The Neumann gap of a polyomino of 25 squares

· · A · · · ·
· · B · · · ·
C D E F G H I
J K L M N O ·
P Q R S T U ·
· V W X · Y ·

With ∂ψ/∂n = 0 on the boundary of these 25 unit squares, the continuum −∇² has λ₁ = 0. Bound λ₂. Where is its eigenfunction steepest?

Bounds are rounded outwards (lower ones down, upper ones up). Widths come from the printed bounds.

Let m be the mean of ψ on a square. Over adjacent pairs, Σ(m − m′)² ≤ ∫|∇ψ|², and the variance within the squares is at most ∫|∇ψ|²/π². Adding the variances between and within them gives 1/λ₂ ≤ 1/a + 1/π², where a is the gap of the squares' graph Laplacian.

Dropping CJ, DK, FM, GN, HO, PQ, QR, RS, ST, TU, VW and WX leaves a tree. Join every pair of squares by its path. By Cauchy–Schwarz, 25/a is at most the largest total length of the paths through one link.

link | smaller side | sizes | each side's summed distances to it | total length
EL | ABCDEFGHI | 9, 16 | 16, 37 | 9×16 + 16×16 + 9×37 = 733
LM | MNOSTUXY | 8, 17 | 15, 39 | 8×17 + 17×15 + 8×39 = 703
MN | NOTUY | 5, 20 | 7, 59 | 5×20 + 20×7 + 5×59 = 535
KL | JKPQV | 5, 20 | 6, 51 | 5×20 + 20×6 + 5×51 = 475
EF | FGHI | 4, 21 | 6, 59 | 4×21 + 21×6 + 4×59 = 446
FG | GHI | 3, 22 | 3, 80 | 3×22 + 22×3 + 3×80 = 372
NO | OUY | 3, 22 | 3, 80 | 3×22 + 22×3 + 3×80 = 372
GH | HI | 2, 23 | 1, 102 | 2×23 + 23×1 + 2×102 = 273
OU | UY | 2, 23 | 1, 102 | 2×23 + 23×1 + 2×102 = 273
JK | JP | 2, 23 | 1, 74 | 2×23 + 23×1 + 2×74 = 217
KQ | QV | 2, 23 | 1, 74 | 2×23 + 23×1 + 2×74 = 217
MS | SX | 2, 23 | 1, 68 | 2×23 + 23×1 + 2×68 = 205
BE | AB | 2, 23 | 1, 66 | 2×23 + 23×1 + 2×66 = 201
DE | CD | 2, 23 | 1, 66 | 2×23 + 23×1 + 2×66 = 201
LR | RW | 2, 23 | 1, 59 | 2×23 + 23×1 + 2×59 = 187
HI | I | 1, 24 | 0, 125 | 24 + 125 = 149
UY | Y | 1, 24 | 0, 125 | 24 + 125 = 149
JP | P | 1, 24 | 0, 97 | 24 + 97 = 121
QV | V | 1, 24 | 0, 97 | 24 + 97 = 121
SX | X | 1, 24 | 0, 91 | 24 + 91 = 115
AB | A | 1, 24 | 0, 89 | 24 + 89 = 113
CD | C | 1, 24 | 0, 89 | 24 + 89 = 113
NT | T | 1, 24 | 0, 85 | 24 + 85 = 109
RW | W | 1, 24 | 0, 82 | 24 + 82 = 106

So a ≥ 25/733 and λ₂ ≥ 0.0339. The full Laplacian has the diagonal (1, 2, 2, 3, 4, 3, 3, 3, 1, 3, 4, 4, 4, 4, 3, 2, 4, 4, 4, 3, 3, 2, 3, 2, 1). With 0.204 taken off it, the pivots are 0.796, 0.540, 1.80, 2.24, 1.50, 2.13, 2.33, 2.37, 0.373, 2.04, 2.27, 1.74, 1.72, 1.77, 0.100, −8.28, 8.52, 5.05, 3.85, 2.27, 1.55, 1.42, 1.81, 1.08, 0.0014. Only P's is negative, so a > 0.204 and λ₂ ≥ 0.199. From above, try a bilinear ψ with these corner values:

  ·   · −14 −14   ·   ·   ·   ·
  ·   · −12 −13   ·   ·   ·   ·
−16 −14 −10  −6   7  16  22  24
−16 −14 −10  −2   7  15  21  24
−15 −13  −9  −2   7  15  18   ·
−15 −12  −8  −3   4  17  20   ·
  · −10  −8  −3  −1  21  21   ·

Summed from A to Y, ∫|∇ψ|² = (16 + 160 + 24 + 96 + 256 + 766 + 436 + 222 + 40 + 30 + 102 + 340 + 486 + 384 + 144 + 40 + 102 + 220 + 412 + 688 + 78 + 64 + 150 + 184 + 60)/6 = 2750/3, ∫ψ² = (6328 + 3856 + 8112 + 5232 + 1888 + 460 + 4774 + 12432 + 18652 + 7584 + 4812 + 1360 + 468 + 4548 + 10782 + 6826 + 4020 + 1198 + 286 + 4498 + 11064 + 3280 + 1164 + 106 + 14070)/36 = 34450/9 and ∫ψ = −1/2. Without its mean, ψ gives λ₂ ≤ 0.240. On triangles of diameter h, Crouzeix–Raviart elements with Liu's correction, and conforming linear ones, give these lower and upper bounds:

h | edges | lower | upper | width/upper | time
1 | 164 | 0.212 | 0.240 | 12% | 10 ms
1/2 | 628 | 0.220 | 0.231 | 4.8% | 20 ms
1/4 | 2456 | 0.2230 | 0.2269 | 1.7% | 40 ms
1/8 | 9712 | 0.2241 | 0.2257 | 0.71% | 0.6 s (also bounding λ₃ to λ₆)

As the last mesh also gives λ₃ ≥ 0.356, the level is simple. An accurate trial state spends these percentages of its kinetic energy in each square, uncertified (rounding makes the sum 98%):

 ·  · <1  ·  ·  ·  ·
 ·  ·  3  ·  ·  ·  ·
<1  2  6 12  8  4  1
<1  2  6  9  7  2  ·
 1  2  4  8 11  3  ·
 ·  1  2  3  ·  1  ·

F, M and T take 32% of it, on 12% of the area.